Lehmann's bounds on two ¹Σ⁺ levels of BBe⁷⁺ at R = 0.6 bohr

Two electrons move in the continuum around fixed nuclei: B and Be are a distance R apart, where R = 0.6. In atomic units Ĥ = h₁ + h₂ + 1/r₁₂, with h = −∇²/2 − 5/r_B − 4/r_Be. Energies omit the nuclear repulsion, 20/0.6 ≈ 33.333. The point group is C∞v, of whose rotations about the z axis only multiples of 45° are used to sort the states. In the sector ¹Σ⁺ (totally symmetric), the levels are E₀ ≤ E₁ ≤ …, with each multiplet counted once. Enclose the lowest few together.

Energy bounds are rounded outwards (lower ones and ρ down, upper ones up), and certified gaps are rounded up. The height above E₀ and its percentage come from the printed bounds.

The states of h below −1.94 are counted by the eigenvalues above 1 of its Birman–Schwinger kernel. Expanding that in 1300 Sturmians, with a bound on the rest, shows that eigenvalue number 31 is at most 0.954, so there are only 30: 10×σ + 6×π + 3×δ + φ. Gaussian orbitals |i⟩ approximate those, and 3×σ + 2×π more allow for correlation. Bounds on their residuals prove h ≥ Σ eᵢ|i⟩⟨i| − 1.94(1 − P), where P projects on all 37. These are the main ones used below, with their radius about the centre of charge, their mean inverse distance from each kind of centre (which shows where they sit) and their e:

orbital | √⟨r²⟩ | ⟨1/r_B⟩ | ⟨1/r_Be⟩ | e
1σ | 0.393 | 4.41 | 2.37 | −19.943
2σ | 0.518 | 2.58 | 3.75 | −13.803
3σ | 1.07 | 1.40 | 1.12 | −6.756
4σ | 1.3 | 1.03 | 1.19 | −5.122
5σ | 1.1 | 1.26 | 1.28 | −5.053
6σ | 2.1 | 0.71 | 0.62 | −3.400

Without repulsion a configuration has its bare energy, the sum of its e. A state with an electron outside P is only known to lie above −19.943 − 1.94 = −21.883, a ceiling on every bound from these orbitals. Bazley's projection restores part of the repulsion: by Cauchy–Schwarz, 1/r₁₂ is at least the operator that is (Q r₁₂ Q)⁻¹ on a set Q of configurations and 0 elsewhere, so that replacement lowers every level.

Alone in Q, a configuration is lifted by 1/⟨r₁₂⟩, which is less than its true ⟨1/r₁₂⟩, while the others stay at their bare energies. The lowest few are:

sector | configuration | bare | ⟨r₁₂⟩ | bare + 1/⟨r₁₂⟩ | ⟨1/r₁₂⟩
¹Σ⁺ | (1σ)² | −19.943 − 19.943 = −39.886 | 0.4775 | −37.79 | 2.83
¹Σ⁺ | 1σ 2σ | −19.943 − 13.803 = −33.746 | 0.5149 | −31.80 | 2.72
¹Σ⁺ | (2σ)² | −13.803 − 13.803 = −27.606 | 0.6166 | −25.98 | 2.33
¹Σ⁺ | 1σ 3σ | −19.943 − 6.756 = −26.699 | 1.030 | −25.73 | 1.33
¹Σ⁺ | 1σ 4σ | −19.943 − 5.122 = −25.065 | 1.327 | −24.31 | 1.00
¹Σ⁺ | 1σ 5σ | −19.943 − 5.053 = −24.996 | 1.054 | −24.05 | 1.26
¹Σ⁺ | 1σ 6σ | −19.943 − 3.400 = −23.343 | 1.993 | −22.84 | 0.690

That projection supplies a ρ ≤ Eₙ. Take the lowest n Ritz functions ψ of K correlated Gaussians, with upper bounds λ and residuals r = (Ĥ − λ)ψ. If their matrix of (Ĥ − x)(Ĥ − ρ) has k negative eigenvalues, then at least k levels lie between x and ρ, so Eₙ₋ₖ > x. That is Lehmann's bound. Even with half its kinetic energy, h is certified to stay above −33. So with T the electrons' kinetic energy and any s > 0, Ĥ + c ≥ (T + s)/2 for c = 66 + s/2. Dividing the product by Ĥ + c gives a weighted bound, in which (ρ + c)μ takes the place of ‖r‖² when x is near λ, for a certified μ ≥ 2⟨r|(T + s)⁻¹|r⟩. For comparison, "one by one" estimates the gap from applying that to single functions from the top down, each taking as its ρ the better of the result for the level above and Bazley's bound on it.

¹Σ⁺ has 13·14/2 (σ⊗σ) + 8·9/2 (π⊗π) + 3·4/2 (δ⊗δ) + 1·2/2 (φ⊗φ) = 134 configurations. With Q made from the lowest orbitals:

orbitals | size of Q | E₀ ≥ | E₁ ≥ | E₂ ≥
1 | 1 | −37.792 | −33.746 | −27.606
2 | 3 | −37.689 | −31.712 | −26.699
4 | 4 | −37.674 | −31.711 | −26.699
5 | 7 | −37.626 | −31.704 | −25.877
7 | 16 | −37.612 | −31.633 | −25.808
13 | 22 | −37.605 | −31.627 | −25.804
17 | 52 | −37.589 | −31.604 | −25.782
30 | 83 | −37.580 | −31.600 | −25.779
33 | 101 | −37.555 | −31.521 | −25.666
37 | 134 | −37.391 | −31.348 | −25.580

Take n = 2, ρ = −25.58, s = 20 and c = 76. In brackets is each Ritz value's gap to its weighted lower bound, with both rounded outwards:

K | λ₀ | λ₁ | seconds
8 | −36.946 (2.252) | −30.758 (5.421) | 0.4
16 | −37.152 (0.531) | −31.037 (1.447) | 0.9
32 | −37.195 (0.100) | −31.101 (0.306) | 1.8
64 | −37.204 (0.012) | −31.115 (0.036) | 4.2
128 | −37.2049 (0.0011) | −31.1171 (0.0028) | 11
256 | −37.205040 (0.000093) | −31.11727 (0.00033) | 42

At K = 256, the certified gaps compare with the estimates from the matrix's diagonal alone:

level | ‖r‖²/(ρ − λ) | unweighted gap | μ(ρ + c)/(ρ − λ) | weighted gap | one by one
E₀ | 3.76/11.625040 ≈ 0.32 | 0.33 | 2.12×10⁻⁵·50.42/11.625040 ≈ 9.2×10⁻⁵ | 0.000093 | 0.00016
E₁ | 4.13/5.53727 ≈ 0.75 | 0.75 | 3.46×10⁻⁵·50.42/5.53727 ≈ 0.00032 | 0.00033 | 0.00032

level | leading configurations (uncertified) | best enclosure | height above E₀
E₀ | (1σ)² 98% | [−37.205133, −37.205040] | —
E₁ | 1σ 2σ 98% | [−31.11760, −31.11727] | [6.087440, 6.087863] (±0.0035%)